Local energies of the spin-(½, 3/2) Ising chain with single-ion anisotropy and a field along x

Each cell n ∈ ℤ has spins aₙ and bₙ of lengths ½ and 3/2 (ħ = 1), and

H = Σₙ [aᶻₙbᶻₙ + bᶻₙaᶻₙ₊₁ − 0.25 (bᶻₙ)² − aˣₙ − bˣₙ].

Bound the ground-state energy per cell, e, by Barta's inequality with Jastrow functions.

Bounds are rounded outwards (lower ones down, upper ones and ⟨H⟩ up), but values after ≈ are rounded to the nearest. Gaps come from the printed bounds.

No off-diagonal element in the z basis is positive. The ground state is then nonnegative, so for any ψ > 0, e is an average of the local energy Hψ/ψ per cell over configurations, and at least its minimum. For spins of length s and z component m, put ψ = φ Π √binomial(2s, s + m). A step from m to m ± 1 then contributes s ∓ m in place of a square root. A pattern lists the sites in the order a₁, b₁, a₂, … and repeats. Single and double arrows are m = ±½ and ±3/2.

For φ = 1 the local energy is −1.0625 on ↑⇑, −1.5625 on ↑↑, −2.5625 on ↑↓, −4.0625 on ↑⇓, −2.8125 on ↑↑↑⇓ and −3.3125 on ↑↓↑⇓, and a search of all patterns finds nothing lower than −4.0625.

For φ = Πₙ u^((bᶻₙ)²), lowering aᶻₙ multiplies φ by 1; lowering bᶻₙ, by u^(−2bᶻₙ + 1) (with the values before the move).

pattern | local energy | at u = 3/2
↑⇑ | 0.4375 − 1.5u⁻² | −0.2292
↑↑ | −1.0625 − 0.5u² | −2.1875
↑↓ | −2.0625 − 0.5u² | −3.1875
↑⇓ | −2.5625 − 1.5u⁻² | −3.2292
↑↓↑⇓ | −2.3125 − 0.75u⁻² − 0.25u² | −3.2083

Each piece of the local energy depends on at most two consecutive spins, so a configuration is a path through overlapping words, and the lowest is a cycle. The table shows a few, including the lowest from a search of them all, the pattern ↑⇓, so e ≥ −155/48 ≈ −3.2292.

For φ = Πₙ u^(2 (aᶻₙbᶻₙ + bᶻₙaᶻₙ₊₁)) v^((bᶻₙ)²), lowering aᶻₙ multiplies φ by u^(−2bᶻₙ₋₁ − 2bᶻₙ); lowering bᶻₙ, by u^(−2aᶻₙ − 2aᶻₙ₊₁) v^(−2bᶻₙ + 1).

pattern | local energy | at u = 11/14, v = 5/4
↑⇑ | 0.9375 − 0.5u⁻⁶ − 1.5u⁻²v⁻² | −2.7427
↑↑ | 0.4375 − 1.5u⁻² − 0.5u²v² | −2.4746
↑↓ | −0.5625 − 0.5u⁻²v² − 1.5u² | −2.7540
↑⇓ | −2.0625 − 1.5u²v⁻² − 0.5u⁶ | −2.7728

With words of three spins, the search finds no cycle below the pattern ↑⇓, so e ≥ −2.7728.

For φ = Πₙ u^(2 (aᶻₙbᶻₙ + bᶻₙaᶻₙ₊₁)) v^(2 aᶻₙaᶻₙ₊₁) w^((bᶻₙ)²) t^(2 bᶻₙbᶻₙ₊₁), lowering aᶻₙ multiplies φ by u^(−2bᶻₙ₋₁ − 2bᶻₙ) v^(−2aᶻₙ₋₁ − 2aᶻₙ₊₁); lowering bᶻₙ, by u^(−2aᶻₙ − 2aᶻₙ₊₁) w^(−2bᶻₙ + 1) t^(−2bᶻₙ₋₁ − 2bᶻₙ₊₁).

pattern | local energy | at u = 19/24, v = 15/14, w = 8/7, t = 24/23
↑⇑ | 0.9375 − 0.5u⁻⁶v⁻² − 1.5u⁻²w⁻²t⁻⁶ | −2.2512
↑↑ | 0.4375 − 0.5(u⁻²v⁻² + u²w²t²) − u⁻²t⁻² | −2.1685
↑↓ | −0.5625 − 0.5(u⁻²w²t² + u²v⁻²) − u²t⁻² | −2.5457
↑⇓ | −2.0625 − 1.5u²w⁻²t⁻⁶ − 0.5u⁶v⁻² | −2.7273
↑↓↑⇓ | −1.3125 − 0.25u⁻²w²t⁶ − 0.75u²w⁻²t⁻² − 0.5(u²t⁻⁶ + u⁴v⁻²) | −2.72942
↑⇑↓↑↓⇑ | −0.5625 − (1/6)(u⁻⁶v² + u⁻²w²t⁶) − w⁻²t⁻⁴ − (1/3)(u²t⁻⁶ + u⁴) | −2.7266
↑⇑↓⇓↓⇑ | −19/48 − (1/6)u⁻⁶v² − 0.5u⁻²w⁻²t⁶ − w⁻² | −2.7271

With words of five spins, the search finds no cycle below the pattern ↑↓↑⇓, so e ≥ −2.7295.

A matrix-product state of bond dimension 16 gives e ≤ −2.6387. Each row below optimizes one factor for every product of z components of its type and of even degree. Distances count places in the order above. The factors printed above were simplified, so a row of the same type can do better. A gap is the distance to −2.6387 as a fraction of that bound's depth below the infinite-temperature energy of −0.3125.

products | factors | e ≥ | gap | some lowest patterns | ⟨H⟩ in ψ | time
one site | 1 | −3.214 | 25% | ↓⇑, ↓↑ | −2.075 | 0.01 s
pairs, distance ≤ 1 | 3 | −2.765 | 5.4% | ↑⇑, ↑↓, ↓⇑ | −2.527 | 0.01 s
pairs, distance ≤ 2 | 5 | −2.729 | 3.9% | ↑⇓, ↓⇑, ↑↓↑⇓ | −2.553 | 0.01 s
pairs, distance ≤ 3 | 7 | −2.725 | 3.7% | ↑⇓, ↓⇑, ↑⇑↑⇓ | −2.553 | 0.04 s
pairs, distance ≤ 4 | 9 | −2.718 | 3.4% | ↑⇑↓⇑, ↑↓↑⇓, ↓⇑↓↑ | not computed | 0.3 s
degree ≤ 4, distance ≤ 2 | 13 | −2.671 | 1.4% | ↓⇑, ↓↑, ↑↓↑⇓ | −2.582 | 0.2 s
degree ≤ 4, distance ≤ 3 | 25 | −2.664 | 1.1% | ↑⇓, ↓⇑, ↓↑ | −2.596 | 0.9 s

So local energies and that state give −2.664 ≤ e ≤ −2.6387. The lower bound comes from the optimized factors of the row “degree ≤ 4, distance ≤ 3”, by a separate certificate that is not printed. For comparison, locally translation-invariant density matrices on five spins give e ≥ −2.6472 (0.2 s), a gap of 0.0085, which is 3.0 times narrower than the 0.0253 of local energies. Altogether, with those density matrices, −2.6472 ≤ e ≤ −2.6387.